A Schur complement for two bosons and an impurity on a tetrahedron

The bonds ⟨ij⟩ are 1–2, 1–3, 1–4, 2–3, 2–4, 3–4. Two bosons hop with amplitude −t and an impurity with −t′. Two bosons on one site have energy U, and each boson on the impurity's site adds V. Enclose the lowest eigenvalue E₀ for
  (a) t = 3; t′ = 3; U = −8; V = 1
  (b) t = 1; t′ = 2; U = 8; V = 3
  (c) t = 1; t′ = 4; U = 12; V = −1

Bounds, including intermediate ones, are rounded outwards (lower ones down, upper ones up). Percentages come from the rounded numbers as printed.

(a) Let ψ depend on the particles' sites, in the order named. No off-diagonal element is positive, so by Perron–Frobenius some ground state is nonnegative and has every symmetry. Up to the site permutations (1 2 3 4) and (1 2), and exchanging the bosons, the amplitudes (with their weights) are ψ₁ on [1,1,1] (4), ψ₂ on [1,1,2] (12), ψ₃ on [1,2,1] (24), ψ₄ on [1,2,3] (24). The weight w counts the configurations that share an amplitude. H is symmetric for the squared norm Σ wψ², and ⟨H⟩ = Σ wψ(Hψ)/Σ wψ². On the amplitudes, H acts as
  (Hψ)₁ = −6ψ₁ − 9ψ₂ − 18ψ₃
  (Hψ)₂ = −3ψ₁ − 14ψ₂ − 6ψ₃ − 12ψ₄
  (Hψ)₃ = −3ψ₁ − 3ψ₂ − 8ψ₃ − 12ψ₄
  (Hψ)₄ = −6ψ₂ − 12ψ₃ − 9ψ₄

Single out ψ₂, which has the lowest diagonal entry. Call its index a, and write Hₐₖ for the coefficient of ψₖ in (Hψ)ₐ. The block Q of the other amplitudes has no positive off-diagonal element. So for any positive vector u, it exceeds the diagonal matrix of the ratios dₖ = (Qu)ₖ/uₖ by a sum of squares. Eliminating those amplitudes then proves H ≥ E, if E is below every dₖ and Σₖ HₐₖHₖₐ/(dₖ − E) ≤ Hₐₐ − E. With u = (1, …, 1) the ratios are −24, −23, −21, and E = −29.71 passes:
  27/(−24 + 29.71) + 18/(−23 + 29.71) + 72/(−21 + 29.71) ≤ 15.6775 ≤ −14 + 29.71 = 15.71.

With u = (10, 7, 7) the ratios are −93/5, −170/7, −21, and E = −29.14 passes:
  27/(−93/5 + 29.14) + 18/(−170/7 + 29.14) + 72/(−21 + 29.14) ≤ 15.1150 ≤ −14 + 29.14 = 15.14.

For an upper bound, ψ = (8, 9, 6, 6) has Hψ = (−237, −258, −171, −180) and ⟨H⟩ = (−7584 − 27864 − 24624 − 25920)/(256 + 972 + 864 + 864) ≤ −29.0906. Second-order perturbation theory, Hₐₐ − Σₖ HₐₖHₖₐ/(Hₖₖ − Hₐₐ), gives −14 − 27/8 − 3 − 72/5 = −34.775, provably too low.

Hence −29.14 ≤ E₀ ≤ −29.0906, a gap of 0.23% of the trial energy's depth below the best unsymmetrized configuration (at −8). Numerically (uncertified) E₀ ≈ −29.1034, so the lower bound has 74% of the slack.

(b) Now
  (Hψ)₁ = 14ψ₁ − 6ψ₂ − 6ψ₃
  (Hψ)₂ = −2ψ₁ + 4ψ₂ − 2ψ₃ − 4ψ₄
  (Hψ)₃ = −ψ₁ − ψ₂ − ψ₃ − 6ψ₄
  (Hψ)₄ = −2ψ₂ − 6ψ₃ − 4ψ₄

Single out ψ₄. With u = (1, …, 1) the ratios are 2, 0, −3, and E = −9.97 passes:
  8/(0 + 9.97) + 36/(−3 + 9.97) ≤ 5.9675 ≤ −4 + 9.97 = 5.97.

With u = (4, 5, 8) the ratios are −11/2, −4/5, −17/8, and E = −9.68 passes:
  8/(−4/5 + 9.68) + 36/(−17/8 + 9.68) ≤ 5.6660 ≤ −4 + 9.68 = 5.68.

For an upper bound, ψ = (3, 4, 7, 9) has Hψ = (−24, −40, −68, −86) and ⟨H⟩ = (−288 − 1920 − 11424 − 18576)/(36 + 192 + 1176 + 1944) = −2684/279 ≤ −9.6200. Second-order perturbation theory gives −4 − 1 − 12 = −17, provably too low.

Hence −9.68 ≤ E₀ ≤ −9.6200, a gap of 0.62% of the trial energy's depth below the best unsymmetrized configuration (at 0). Numerically E₀ ≈ −9.6219, so the lower bound has 97% of the slack.

(c) Now
  (Hψ)₁ = 10ψ₁ − 12ψ₂ − 6ψ₃
  (Hψ)₂ = −4ψ₁ + 4ψ₂ − 2ψ₃ − 4ψ₄
  (Hψ)₃ = −ψ₁ − ψ₂ − 7ψ₃ − 10ψ₄
  (Hψ)₄ = −2ψ₂ − 10ψ₃ − 6ψ₄

Single out ψ₃. With u = (1, …, 1) the ratios are −2, −4, −8, and E = −17.84 passes:
  6/(−2 + 17.84) + 2/(−4 + 17.84) + 100/(−8 + 17.84) ≤ 10.6859 ≤ −7 + 17.84 = 10.84.

With u = (2, 2, 5) the ratios are −2, −10, −34/5, and E = −17.25 passes:
  6/(−2 + 17.25) + 2/(−10 + 17.25) + 100/(−34/5 + 17.25) ≤ 10.2387 ≤ −7 + 17.25 = 10.25.

For an upper bound, ψ = (1, 1, 3, 3) has Hψ = (−20, −18, −53, −50) and ⟨H⟩ = (−80 − 216 − 3816 − 3600)/(4 + 12 + 216 + 216) = −241/14 ≤ −17.2142. Second-order perturbation theory gives −7 − 6/17 − 2/11 − 100 ≈ −107.535, provably too low.

Hence −17.25 ≤ E₀ ≤ −17.2142, a gap of 0.22% of the trial energy's depth below the best unsymmetrized configuration (at −1). Numerically E₀ ≈ −17.2309, so the lower bound has 53% of the slack.